One biased qubit and two modes with transverse coupling

With Pauli matrices X, Y, Z and untruncated oscillators a and b, in units of a's quantum,
H = 0.25X + Z + a†a + 2b†b + 0.8X(a + a†) + X(b + b†).
Bound the ground energy E from below, by sums of squares and by constraints on the ground state's moments.

Bounds are rounded outwards (lower ones down, upper ones up). Gaps and percentages come from the printed numbers, unless stated otherwise.

H is real. A Ritz state with up to 10 quanta gives E ≤ −1.67914830, which is S ≈ 0.648 below the uncoupled level at −1.031. Dropping the squares A†A with A = 0.8X + a and 2A†A with A = 0.5X + b leaves −1.14 + 0.25X + Z, so E ≥ −2.1708, a gap of 0.76 S.

Any other squares A†A may be dropped too, if what remains acts on the qubit alone. Letting A combine a, a†, b, b† and qubit operators of the same symmetry gives −1.7578, closing 84% of that gap. Further terms in A, the best pair first, with the runners-up in brackets:
Za and Za†: −1.7207, 92% closed (in their place, the pair with Zb would reach about −1.7306 and that with Xa −1.7493).
iYa and iYa†: −1.7032, 95% closed (in their place, the pair with Zb would reach about −1.7087 and that with Xb −1.7095).
Zb and Zb†: −1.6979, 96% closed (in their place, the pair with Xa would reach about −1.7024 and that with iYb −1.7024).
iYb and iYb†: −1.6889, 98% closed (in their place, the pair with Xa would reach about −1.6931 and that with Xb −1.6979).

Pruned and rounded, such a certificate is H = R + Σ Qᵢⱼvᵢ†vⱼ, with Q positive semidefinite and given by its lower triangle:
v = (X, iY, Z, a, a†, b, b†, Za, Za†),
Q = [0.771; −0.522, 0.787; −0.081, 0.125, 0.083; 0.062, 0.041, 0.041, 0.19; 0.076, −0.096, −0.041, −0.018, 0.023; 0.893, −0.149, 0.052, −0.03, 0.015, 1.957; 0.107, −0.149, −0.052, −0.015, 0.03, 0, 0.043; −0.195, 0.563, −0.041, 0.022, −0.01, 0.031, −0.041, 0.762; −0.058, 0.099, 0.041, 0.01, −0.022, 0.041, −0.031, 0.018, 0.025].
Expanding reproduces H's terms with oscillators, for example:
Xa: 0.062 + 0.076 + 0.563 + 0.099 = 0.8
Xb: 0.893 + 0.107 = 1
a†a: 0.19 + 0.023 + 0.762 + 0.025 = 1
b†b: 1.957 + 0.043 = 2
a: −0.041 + 0.041 = 0
iYa: 0.195 − 0.058 − 0.041 − 0.096 = 0
Za: 0.041 − 0.041 = 0
iYb: 0.149 − 0.149 = 0
Zb: 0.052 − 0.052 = 0
a²: −0.018 + 0.018 = 0
What remains is R = −1.732, so E ≥ −1.732. This short version closes 89% of the first gap.

Allowing every A that is linear in the oscillators is the same as minimizing ⟨H⟩ over moments of degree 2 with all ⟨A†A⟩ ≥ 0, and gives −1.6889. An eigenstate also has ⟨[H, O]⟩ = 0, which that optimum violates. Of the most violated cases, these four gain most, with shares from unrounded bounds:
[H, Xa] = −0.8 − Xa + 2iYa has the mean 0.034. Imposed alone, it closes 6.7% of what is left.
[H, Za] = −0.8iY − 0.5iYa − Za − 1.6i(Ya² + Ya†a) − 2i(Yab + Yb†a) has the mean 0.058. Imposed alone, it closes 6.2% of what is left.
[H, Zb] = −iY − 0.5iYb − 2Zb − 1.6i(Yab + Ya†b) − 2i(Yb² + Yb†b) has the mean 0.043. Imposed alone, it closes 3.0% of what is left.
[H, iYa] = −0.8Z + 2Xa − iYa − 0.5Za − 1.6(Za² + Za†a) − 2(Zab + Zb†a) has the mean 0.068. Imposed alone, it closes 2.6% of what is left.
A ground state has ⟨O†[H, O]⟩ ≥ 0 as well, since O cannot lower its energy. The cases that limit the fourth moments are
O = a²: ⟨1.6Xa†²a + 2a†²a²⟩ ≤ 0.
O = ab: ⟨Xa†b†a + 0.8Xa†b†b + 3a†b†ab⟩ ≤ 0.
O = b²: ⟨2Xb†²b + 4b†²b²⟩ ≤ 0.

In the table O runs over the products whose commutator fits the degree, and ⟨Oᵢ†[H, Oⱼ]⟩ is a positive matrix.
constraints | moments | lower bound | gap/S | time
degree 2: squares | 32 | −1.6889 | 0.015 | 10 ms
and [H, O] | 32 | −1.6822 | 0.0047 | 10 ms
and O†[H, O] | 32 | −1.6822 | 0.0047 | 20 ms
degree 4: squares alone | 145 | −1.6889 | 0.015 | 60 ms
and O†[H, O] for O = a², ab, b² | 145 | −1.67979 | 9.9e-4 | 50 ms
and [H, O] | 145 | −1.67932 | 2.6e-4 | 60 ms
and O†[H, O] | 145 | −1.67914833 | 4.6e-8 | 0.2 s
Squares of degree 4 alone gain nothing, as their quartic terms cannot cancel. The solver's residuals are bounded with the ground state's ‖aᵏψ‖ ≤ 0.8ᵏ and ‖bᵏψ‖ ≤ 0.5ᵏ, which follow from taking those powers for O. Maximizing ⟨H⟩ under the last row's constraints gives E ≤ −1.6791482 with no trial state.

With ⟨H⟩ held below the Ritz bound, the sixth row encloses these moments of the equal mixture of ground states:
moment | first row's optimum (uncertified) | proved
⟨X⟩ | −0.626 | [−0.681, −0.677]
⟨Z⟩ | −0.554 | [−0.5518, −0.5510]
⟨Xa⟩ | −0.572 | [−0.5601, −0.5592]
⟨Xb⟩ | −0.396 | [−0.3877, −0.3873]
⟨a²⟩ | 0.458 | [0.4473, 0.4481]
⟨a†a⟩ | 0.384 | [0.377, 0.379]
⟨b†b⟩ | 0.172 | [0.1668, 0.1672]